A one-dimensional cluster ABC with contact forces

The real line holds one particle A of mass 4, one particle B of mass 1 and one particle C of mass 1. H = Σpᵢ²/2mᵢ + Σgᵢⱼδ(xᵢ − xⱼ) over three pairs (ħ = 1), where g(AB) = −2, g(AC) = −1 and g(BC) = 1. Is ABC stable, and where is the bottom E of its spectrum?

Decimal bounds, including those on the margin of stability, are rounded outwards (lower ones down, upper ones up). Percentages come from the printed bounds.

A pair of reduced mass μ has the cusp exp(−κ|x|), with κ = −μg: κ(AB) = 2 × 4/5 = 8/5, κ(AC) = 1 × 4/5 = 4/5 and κ(BC) = −1 × 1/2 = −1/2. So AB is bound at −½ × 8/5 × 2 = −8/5 and AC is bound at −½ × 4/5 × 1 = −2/5.

Hall–Post: the internal kinetic energy is the sum of the pairs' relative ones with weights (mᵢ + mⱼ)/6, and each weight divides that pair's energy. Dropping the BC repulsion leaves E ≥ −(8/5)/(5/6) − (2/5)/(5/6) = −12/5 = −2.4000.

Barta: E is at least the least Hψ/ψ of any positive ψ. The product ψ of the three cusps cancels every δ, and decays in each gap at the rate a = Σκ of the pairs spanning it. With vᵢ = −∂ᵢ ln ψ/mᵢ, the three orderings up to reflection have
ordering | a | v | Hψ/ψ = −Σ½mv² | probability
ABC | 12/5, 3/10 | −3/5, 21/10, 3/10 | −18/25 − 441/200 − 9/200 = −297/100 | 11/38
ACB | 12/5, 11/10 | −3/5, 13/10, 11/10 | −18/25 − 169/200 − 121/200 = −217/100 | 3/38
BAC | 11/10, 3/10 | −11/10, 1/5, 3/10 | −121/200 − 2/25 − 9/200 = −73/100 | 12/19
The least value, in ABC, proves E ≥ −297/100 = −2.9700. The probabilities go as 1/Πa, and averaging gives E ≤ −567/380 ≤ −1.4921.

The v need not be a gradient. Squaring ∂ᵢ + mᵢvᵢ proves E ≥ −max Σ½mv² whenever the separation speeds of two neighbours, before and after their exchange, add up to at least −2g: 4 for AB, 2 for AC and −2 for BC. The optimum rounds to this, with v reversed and negated in mirror images.
ordering | v | Σ½mv²
ABC | −0.44, 1.59, 0.17 | 1.6657
ACB | −0.52, 1.32, 0.74 | 1.6858
BAC | −1.67, 0.3, 0.46 | 1.68025
In BAC, for instance, BA has 1.97 + 2.03 = 4 with ABC and AC has 0.16 + 1.84 = 2 with BCA. Hence E ≥ −1.6858.

For an upper bound, let the rate in a gap depend freely on the two groups that it separates: a = 1.9 for A–BC, 1.5 for B–AC and 0.22 for C–AB.
ordering | probability, rounded to sum to 1 | v | Σ½mv² | contacts Σga
ABC | 0.4144 | −0.475, 1.68, 0.22 | 1.887 | −3.8 + 0.22 = −3.58
ACB | 0.0608 | −0.475, 0.4, 1.5 | 1.656 | −1.9 + 1.5 = −0.4
BAC | 0.5248 | −1.5, 0.32, 0.22 | 1.354 | −3 − 0.22 = −3.22
The unrounded entries give E ≤ −1.6047, and sums of 3, 8 and 24 such functions give −1.6210, −1.6327 and −1.6334 (0.32 s).

Against E ≤ −1.6334, relative gaps are 47% for Hall–Post, 82% for Barta and 2.5% for the unrounded v, whose bound is −1.6745 (30 ms). Dropping the BC repulsion lowers that to −2.014. Uncertified, the optimum's multipliers (and the trial state) give probability 0.462 (0.504) to BAC, 0.434 (0.423) to ABC and 0.104 (0.073) to ACB, while ⟨δ⟩ is 1.54 (1.57) for AB, 0.43 (0.31) for AC and 0.15 (0.18) for BC.

Thresholds are −8/5 for C + AB, −2/5 for B + AC and 0 for A + BC. So ABC is stable, by at least 0.0334 and at most 0.0745, against C + AB.